Casimir bounds for a Heisenberg magnet on a trigonal bipyramid

Site i has spin sᵢ and spin vector Sᵢ (ħ = 1). Enclose the lowest eigenvalue E₀ of
  (a) H = 2S₁·S₂ + 2S₁·S₃ + 5S₁·S₄ + 5S₁·S₅ + 2S₂·S₃ + 5S₂·S₄ + 5S₂·S₅ + 5S₃·S₄ + 5S₃·S₅, with all spins 1/2
  (b) H = 3S₁·S₂ + 3S₁·S₃ + 2S₁·S₄ + 2S₁·S₅ + 3S₂·S₃ + 2S₂·S₄ + 2S₂·S₅ + 2S₃·S₄ + 2S₃·S₅, with all spins 3/2
  (c) H = S₁·S₂ + S₁·S₃ + 2S₁·S₄ + 3S₁·S₅ + S₂·S₃ + 2S₂·S₄ + 3S₂·S₅ + 2S₃·S₄ + 3S₃·S₅, with all spins 1/2

(a) Giving each term its own lowest eigenvalue, E₀ ≥ −27. Larger blocks can do better, and the addition of angular momenta solves some of them.

If the spins of two groups of sites add up to p ≥ q, the scalar product of their spin vectors is at least −q(p + 1). Allowing stars (a site with some of its neighbours), write H as the sum of the left sides in
  S₁·(S₂ + S₃ + S₄ + S₅) ≥ −(1/2)·3 = −3/2
  S₂·(S₁ + S₃ + S₄ + S₅) ≥ −3/2
  S₃·(S₁ + S₂ + S₄ + S₅) ≥ −3/2
  4S₄·(S₁ + S₂ + S₃) ≥ −4·(1/2)·(5/2) = −5
  4S₅·(S₁ + S₂ + S₃) ≥ −5
The shared terms add up: 1 + 1 = 2 for S₁·S₂, S₁·S₃, S₂·S₃; 1 + 4 = 5 for S₁·S₄, S₁·S₅, S₂·S₄, S₂·S₅, S₃·S₄, S₃·S₅. So E₀ ≥ −29/2 = −14.5.

Over all pairs of a group with total spin S, Σ Sᵢ·Sⱼ = [S(S+1) − Σ sᵢ(sᵢ+1)]/2. Allowing fully connected groups, write H as the sum of the left sides in
  S₄·(S₁ + S₂ + S₃) ≥ −(1/2)·(5/2) = −5/4
  5S₅·(S₁ + S₂ + S₃) ≥ −5·(1/2)·(5/2) = −25/4
  2[S₁·S₂ + S₁·S₄ + S₂·S₄] ≥ 2(3/4 − 3·(3/4))/2 = −3/2
  2[S₁·S₃ + S₁·S₄ + S₃·S₄] ≥ −3/2
  2[S₂·S₃ + S₂·S₄ + S₃·S₄] ≥ −3/2
Here 1 + 2 + 2 = 5 for S₁·S₄, S₂·S₄, S₃·S₄. So E₀ ≥ −12. Allowing bipartite blocks (two groups with every bond between them) gains nothing.

For an upper bound, take the state with
  S₁ + S₂ + S₃ (spin 3/2) and S₄ + S₅ (spin 1) coupled to spin 1/2 up, with scalar product −5/2 and ⟨S₁ᶻ⟩ = ⟨S₂ᶻ⟩ = ⟨S₃ᶻ⟩ = 5/18, ⟨S₄ᶻ⟩ = ⟨S₅ᶻ⟩ = −1/6
In a group of sites at its largest spin p, Sᵢ acts as sᵢ/p times the group's spin, and an inner bond gives sᵢsⱼ. The moments follow from a rule: if spins p and q are coupled to total spin S with Sᶻ = S, the first has the mean z component [S(S+1) + p(p+1) − q(q+1)]/(2S + 2). This gives ⟨H⟩ = 2·(1/4) + 2·(1/4) + 5·(−5/12) + 5·(−5/12) + 2·(1/4) + 5·(−5/12) + 5·(−5/12) + 5·(−5/12) + 5·(−5/12) = −11.

Hence −12 ≤ E₀ ≤ −11, a gap of 9.1% of the trial energy's depth below the spectrum's mean (at 0). Numerically (uncertified) E₀ ≈ −11.0000, so the lower bound has all of the slack.

(b) Term by term, E₀ ≥ −315/4.

Allowing stars, write H as the sum of the left sides in
  (3/2)S₁·(S₂ + S₃ + S₄ + S₅) ≥ −(3/2)·(3/2)·7 = −63/4
  (3/2)S₂·(S₁ + S₃ + S₄ + S₅) ≥ −63/4
  (3/2)S₃·(S₁ + S₂ + S₄ + S₅) ≥ −63/4
  (1/2)S₄·(S₁ + S₂ + S₃) ≥ −(1/2)·(3/2)·(11/2) = −33/8
  (1/2)S₅·(S₁ + S₂ + S₃) ≥ −33/8
Here 3/2 + 3/2 = 3 for S₁·S₂, S₁·S₃, S₂·S₃; 3/2 + 1/2 = 2 for S₁·S₄, S₁·S₅, S₂·S₄, S₂·S₅, S₃·S₄, S₃·S₅. So E₀ ≥ −111/2 = −55.5.

Allowing fully connected groups, write H as the sum of the left sides in
  S₅·(S₁ + S₂ + S₃) ≥ −(3/2)·(11/2) = −33/4
  2[S₁·S₂ + S₁·S₃ + S₁·S₄ + S₂·S₃ + S₂·S₄ + S₃·S₄] ≥ 2(0 − 4·(15/4))/2 = −15
  S₁·S₂ + S₁·S₃ + S₁·S₅ + S₂·S₃ + S₂·S₅ + S₃·S₅ ≥ (0 − 4·(15/4))/2 = −15/2
Here 1 + 1 = 2 for S₁·S₅, S₂·S₅, S₃·S₅; 2 + 1 = 3 for S₁·S₂, S₁·S₃, S₂·S₃. So E₀ ≥ −123/4 = −30.75. Allowing bipartite blocks gains nothing.

For an upper bound, take the state with
  S₄ + S₅ (spin 3) and S₂ coupled to spin 3/2 up, with scalar product −6 and ⟨S₂ᶻ⟩ = −9/10, ⟨S₄ᶻ⟩ = ⟨S₅ᶻ⟩ = 6/5
  the singlet S₁·S₃ = −15/4
A bond between separate factors of the state gives ⟨Sᵢᶻ⟩⟨Sⱼᶻ⟩. This gives ⟨H⟩ = 3·(−15/4) + 2·(−3) + 2·(−3) = −93/4 = −23.25.

Hence −30.75 ≤ E₀ ≤ −23.25, a gap of 32% of the trial energy's depth below the spectrum's mean (at 0). Numerically E₀ ≈ −23.7500, so the lower bound has 93% of the slack.

(c) Term by term, E₀ ≥ −27/2.

Allowing stars, write H as the sum of the left sides in
  (1/2)S₁·(S₂ + S₃ + S₄ + S₅) ≥ −(1/2)·(1/2)·3 = −3/4
  (1/2)S₂·(S₁ + S₃ + S₄ + S₅) ≥ −3/4
  (1/2)S₃·(S₁ + S₂ + S₄ + S₅) ≥ −3/4
  (3/2)S₄·(S₁ + S₂ + S₃) ≥ −(3/2)·(1/2)·(5/2) = −15/8
  (5/2)S₅·(S₁ + S₂ + S₃) ≥ −(5/2)·(1/2)·(5/2) = −25/8
Here 1/2 + 1/2 = 1 for S₁·S₂, S₁·S₃, S₂·S₃; 1/2 + 3/2 = 2 for S₁·S₄, S₂·S₄, S₃·S₄; 1/2 + 5/2 = 3 for S₁·S₅, S₂·S₅, S₃·S₅. So E₀ ≥ −29/4 = −7.25.

Allowing fully connected groups, write H as the sum of the left sides in
  3S₅·(S₁ + S₂ + S₃) ≥ −3·(1/2)·(5/2) = −15/4
  S₁·S₂ + S₁·S₄ + S₂·S₄ ≥ (3/4 − 3·(3/4))/2 = −3/4
  S₁·S₃ + S₁·S₄ + S₃·S₄ ≥ −3/4
  S₂·S₃ + S₂·S₄ + S₃·S₄ ≥ −3/4
Here 1 + 1 = 2 for S₁·S₄, S₂·S₄, S₃·S₄. So E₀ ≥ −6. Allowing bipartite blocks gains nothing.

For an upper bound, take the state with
  S₄ + S₅ (spin 1) and S₁ + S₂ + S₃ (spin 3/2) coupled to spin 1/2 up, with scalar product −5/2 and ⟨S₁ᶻ⟩ = ⟨S₂ᶻ⟩ = ⟨S₃ᶻ⟩ = 5/18, ⟨S₄ᶻ⟩ = ⟨S₅ᶻ⟩ = −1/6
This gives ⟨H⟩ = 1/4 + 1/4 + 2·(−5/12) + 3·(−5/12) + 1/4 + 2·(−5/12) + 3·(−5/12) + 2·(−5/12) + 3·(−5/12) = −11/2 = −5.5.

Hence −6 ≤ E₀ ≤ −5.5, a gap of 9.1% of the trial energy's depth below the spectrum's mean (at 0). Numerically E₀ ≈ −5.5000, so the lower bound has all of the slack.